Two-mode Rabi model with a Kerr term: which of two sectors lies lower

A doublet (σz = ±1, σ₊ = σ₋† = |↑⟩⟨↓|) couples to untruncated oscillators a and b. In units of a's quantum,
H = a†a + b†b + 0.1σz + 0.25a†²a² + 0.6(ab + a†b†)(σ₊ + σ₋).
E₁ is the lowest energy among the states that H connects to |0,0,↓⟩ (no quanta in a, none in b), and E₂ the same for |0,1,↓⟩. Enclose E₂ − E₁.

Bounds are rounded outwards (lower ones down, upper ones up), and pivots are rounded down. Gaps come from the printed numbers.

First sector. abσ₊ annihilates |0,0,↓⟩, and a†b†σ₊ and a†b†σ₋ alternately generate |0,0,↓⟩, |1,1,↑⟩, |2,2,↓⟩, |3,3,↑⟩, |4,4,↓⟩, …. In this chain d(n) = ⟨n|H|n⟩ and β(n) = ⟨n−1|H|n⟩², counting sites from 0.
|2j,2j,↓⟩: d(2j) = 2j + 2j − 0.1 + 0.25(2j)(2j−1) = j² + 3.5j − 0.1, β(2j) = 0.36(2j)².
|2j+1,2j+1,↑⟩: d(2j+1) = (2j+1) + (2j+1) + 0.1 + 0.25(2j+1)(2j) = j² + 4.5j + 2.1, β(2j+1) = 0.36(2j+1)².
Thus d = −0.1, 2.1, 4.4, 7.6, 10.9, 15.1, 19.4, 24.6, … and β = 0, 0.36, 1.44, 3.24, 5.76, 9, 12.96, 17.64, ….

Second sector. abσ₊ annihilates |0,1,↓⟩, and a†b†σ₊ and a†b†σ₋ alternately generate |0,1,↓⟩, |1,2,↑⟩, |2,3,↓⟩, |3,4,↑⟩, |4,5,↓⟩, ….
|2j,2j+1,↓⟩: d(2j) = 2j + (2j+1) − 0.1 + 0.25(2j)(2j−1) = j² + 3.5j + 0.9, β(2j) = 0.36(2j+1)(2j).
|2j+1,2j+2,↑⟩: d(2j+1) = (2j+1) + (2j+2) + 0.1 + 0.25(2j+1)(2j) = j² + 4.5j + 3.1, β(2j+1) = 0.36(2j+2)(2j+1).
Thus d = 0.9, 3.1, 5.4, 8.6, 11.9, 16.1, 20.4, 25.6, … and β = 0, 0.72, 2.16, 4.32, 7.2, 10.8, 15.12, 20.16, ….

In the first sector, ψ = (50, −15, 4, −1) has Σψ² = 2742 and Σdψ² = −250 + 472.5 + 70.4 + 7.6 = 300.5, and the links subtract 2(750√0.36 + 60√1.44 + 4√3.24) ≥ 1058.4, so ⟨H⟩ ≤ (300.5 − 1058.4)/2742 ≤ −0.276. For any weight q > 0, a link can lower the energy by at most qψ(n)² + (β/q)ψ(n−1)², by a completed square. So H ≥ diag R, with R(n) = d(n) − q(n) − β(n+1)/q(n+1) and q(0) = 0. In the second sector, q(2j) = 1.6(2j+1) and q(2j+1) = 1.6(2j+2) give, for n ≥ 1,
R(2j) = j² + 3.5j + 0.9 − 1.6(2j+1) − 0.225(2j+1) = j² − 0.15j − 0.925,
R(2j+1) = j² + 4.5j + 3.1 − 1.6(2j+2) − 0.225(2j+2) = j² + 0.85j − 0.55.
Beyond site 3, R(n) ≥ R(4) = 2.775 ≥ x = 0.546, so there the pivots of H − x, eliminated inwards by p(n) = d(n) − x − β(n+1)/p(n+1), are at least q(n). From q(4) = 8, rounding down:
p(3): 8.054 − 7.2/8 → 7.154
p(2): 4.854 − 4.32/7.154 → 4.25
p(1): 2.554 − 2.16/4.25 → 2.045
p(0): 0.354 − 0.72/2.045 → 0.001
All are positive, so E₂ ≥ 0.546 > −0.276 ≥ E₁.

Conversely, for E₂, ψ = (50, −21, 7, −2) has Σψ² = 2994 and Σdψ² = 2250 + 1367.1 + 264.6 + 34.4 = 3916.1, and the links subtract 2(1050√0.72 + 147√2.16 + 14√4.32) ≥ 2272.1, so ⟨H⟩ ≤ (3916.1 − 2272.1)/2994 ≤ 0.55. For E₁, q(2j) = 2(2j) and q(2j+1) = 2(2j+1) give
R(2j) = j² + 3.5j − 0.1 − 2(2j) − 0.18(2j+1) = j² − 0.86j − 0.28,
R(2j+1) = j² + 4.5j + 2.1 − 2(2j+1) − 0.18(2j+2) = j² + 0.14j − 0.26.
Beyond site 3, R(n) ≥ R(4) = 2 ≥ x = −0.278, and from q(4) = 8:
p(3): 7.878 − 5.76/8 → 7.158
p(2): 4.678 − 3.24/7.158 → 4.225
p(1): 2.378 − 1.44/4.225 → 2.037
p(0): 0.178 − 0.36/2.037 → 0.001
Hence 0.822 ≤ E₂ − E₁ ≤ 0.55 + 0.278 = 0.828.

With more digits, and the two gaps' sum relative to the splitting of about 0.825:
last site kept | E₁ | E₂ | both gaps/splitting | decided | time
1 | [−0.279, −0.252] | [−0.08, 0.62] | 0.88 | yes | 9 ms
2 | [−0.2774, −0.2742] | [0.546, 0.557] | 0.017 | yes | 7 ms
3 | [−0.27683, −0.27656] | [0.5477, 0.5489] | 0.0018 | yes | 6 ms
4 | [−0.276761, −0.276743] | [0.547998, 0.548093] | 1.4e-4 | yes | 7 ms
5 | [−0.27675534, −0.27675445] | [0.5480314, 0.5480372] | 8.1e-6 | yes | 8 ms
So 0.8247858 ≤ E₂ − E₁ ≤ 0.8247926 from the last row, against 1 without the coupling. The last row's upper states have ⟨a†a⟩ ≈ 0.0933, ⟨b†b⟩ ≈ 0.0933 and ⟨σz⟩ ≈ −0.841, against ⟨a†a⟩ ≈ 0.183, ⟨b†b⟩ ≈ 1.18 and ⟨σz⟩ ≈ −0.709 (uncertified).

With the couplings scaled by λ:
λ | E₂ − E₁
0.25 | [0.989, 0.990]
0.5 | [0.958, 0.959]
0.75 | [0.904, 0.905]
1 | [0.824, 0.825]
1.25 | [0.715, 0.716]
1.5 | [0.572, 0.573]
2 | [0.187, 0.188]